Bounds on the magnetization of the Kondo lattice model on the two-leg ladder at n = 3/4

Spin-½ electrons move on an infinite one-dimensional lattice with sites A and B in each cell. Each site i also has a localized spin ½, labelled i′. Each cell's bonds, with the far end's cell offset in brackets, are of two types:
  α (legs): A–A(1), B–B(1), with t = 1
  β (rungs): A–B, with t = 1.5
Each site has three bonds.

  H = −Σ_bonds t T_ij + Σ_sites J_K S_i·S_i′,

with T_ij = Σ_σ (c†_iσ c_jσ + h.c.), n_i = n_i↑ + n_i↓ and S_i the spin at i. Here J_K = 0.5. There are n = 3/4 electrons per site, or 3/2 per cell. Let m be twice the total Sᶻ per site, and e(m) the lowest energy per site at that m. How large can m be in a ground state, with and without a field term −b m?

Bounds are rounded outwards (lower ones down, upper ones up), and the lines' intercepts down. Percentages come from the printed numbers, and the percentage of saturation is rounded up.

Lower bounds come from Anderson's argument. In a symmetry-averaged state equivalent terms have equal means, so one cell of H − μ Σ n_i − 2bSᶻ has the same mean as any cluster operator h with the same total coefficient for each type of term. That mean is at least the lowest level of h over all particle numbers. All sites are equivalent. The coefficients are optimized on the sites A0 B0 A1, and then on A0 B0 A1 B1, in 0.5 s a point. Sites are named by position, so B1 is site B of cell 1. Upper bounds are from matrix-product states of bond dimension up to 56. The gap between the two is given relative to the energy 1.312 that the lowest trial state gains over uncorrelated sites, filled at random so as to minimize just the on-site terms. These have energy −0.281.

At m = 1/4, with sites numbered from 1 as listed, the coefficients on three sites, at μ = −0.75 and b = 0, round to
  h = −2 T_13 − 1.5 T_12 + 0.98 S_1·S_1′ + 0.01 S_2·S_2′ + 0.01 S_3·S_3′ + 1.38 n_1 − 0.17 n_2 + 0.29 n_3 − 0.01 Sᶻ_2 + 0.01 Sᶻ_3.
With 0, 1, 2, … electrons the lowest levels are about 0.00, −2.14, −3.703, −3.705, −3.689, −0.81, 3.00. The proved minimum gives e ≥ [−3.7049 − 0.75 × 1.5]/2 ≥ −2.415.

At m = 3/2, the coefficients on three sites, at μ = −1.38 and b = 2.25, round to
  h = −2 T_13 − 1.5 T_12 + 0.48 S_1·S_1′ + 0.24 S_2·S_2′ + 0.28 S_3·S_3′ + 1.07 n_1 + 0.84 n_2 + 0.85 n_3 − 5.11 Sᶻ_1 − 1.45 Sᶻ_2 − 2.44 Sᶻ_3 − 3.58 Sᶻ_1′ − 2.68 Sᶻ_2′ − 2.74 Sᶻ_3′.
The levels are about −4.50, −7.828, −7.836, −7.835, −6.14, −4.29, 1.02. The proved minimum gives e ≥ [−7.8358 − 1.38 × 1.5 + 2.25 × 3]/2 ≥ −1.578.

The table's other lower bounds, including all those on 4 sites, come from separate certificates that are not shown. Unless stated otherwise, what follows uses the better lower bound in each row. Full polarization is m = 7/4. Each certificate holds at every m, as a line of slope b below e(m).
m | lower bound, 3 sites | lower bound, 4 sites | upper bound | gap | the better bound's line
0 | −2.415 | −1.931 | −1.593 | 26% | −1.931
1/4 | −2.415 | −1.931 | −1.592 | 26% | −1.931
3/4 | −2.415 | −1.931 | −1.592 | 26% | −1.952 + 0.027m
1 | −2.408 | −1.888 | −1.579 | 24% | −2.058 + 0.17m
5/4 | −2.096 | −1.846 | −1.483 | 28% | −2.641 + 0.636m
3/2 | −1.578 | −1.314 | −1.137 | 13% | −4.506 + 2.128m
7/4 | −0.782 | −0.782 | −0.599 | 14% | –
At full polarization any large enough b will do, so no line is listed.

Without a field, no line may lie above a trial energy at the ground state's m. Here the state with m = 0 reaches −1.593, so m ≤ (−1.593 + 4.506)/2.128 ≤ 1.37. That is 79% of saturation at most. By convexity and spin reversal e(0) is the minimum, so full polarization costs at least −0.782 + 1.593 = 0.811 and at most −0.599 + 1.931 = 1.332 per site. To beat the state with m = 3/2, saturation needs b ≥ (−0.782 + 1.137)/0.25 ≥ 1.420.

In a field, m minimizes e − bm. A line a + sm and a trial value Φ of e − bm then require a + (s − b)m ≤ Φ.
  At b = 0.4 the state with m = 5/4 reaches −1.983, so m ≥ (−1.983 + 1.931)/(0 − 0.4) ≥ 0.13 and m ≤ (−1.983 + 4.506)/(2.128 − 0.4) ≤ 1.47.
  At b = 0.9 the state with m = 5/4 reaches −2.608, so m ≥ (−2.608 + 2.058)/(0.17 − 0.9) ≥ 0.75 and m ≤ (−2.608 + 4.506)/(2.128 − 0.9) ≤ 1.55.
  At b = 1.3 the state with m = 5/4 reaches −3.108, so m ≥ (−3.108 + 2.058)/(0.17 − 1.3) ≥ 0.92 and m ≤ (−3.108 + 4.506)/(2.128 − 1.3) ≤ 1.69.
  At b = 1.7 the state with m = 3/2 reaches −3.687, so m ≥ (−3.687 + 2.058)/(0.17 − 1.7) ≥ 1.06.

Convexity also brackets the field that holds a given m between chords (lower limits under 0.01 are left out):
  m = 1/4: b ≤ (−1.483 + 1.931) ≤ 0.45
  m = 3/4: b ≤ (−1.483 + 1.931)/0.5 ≤ 0.90
  m = 1: b ≤ (−1.137 + 1.888)/0.5 ≤ 1.51
  m = 5/4: b ≤ (−0.599 + 1.846)/0.5 ≤ 2.50
  m = 3/2: b ≥ (−1.314 + 1.483)/0.25 ≥ 0.67 and b ≤ (−0.599 + 1.314)/0.25 ≤ 2.86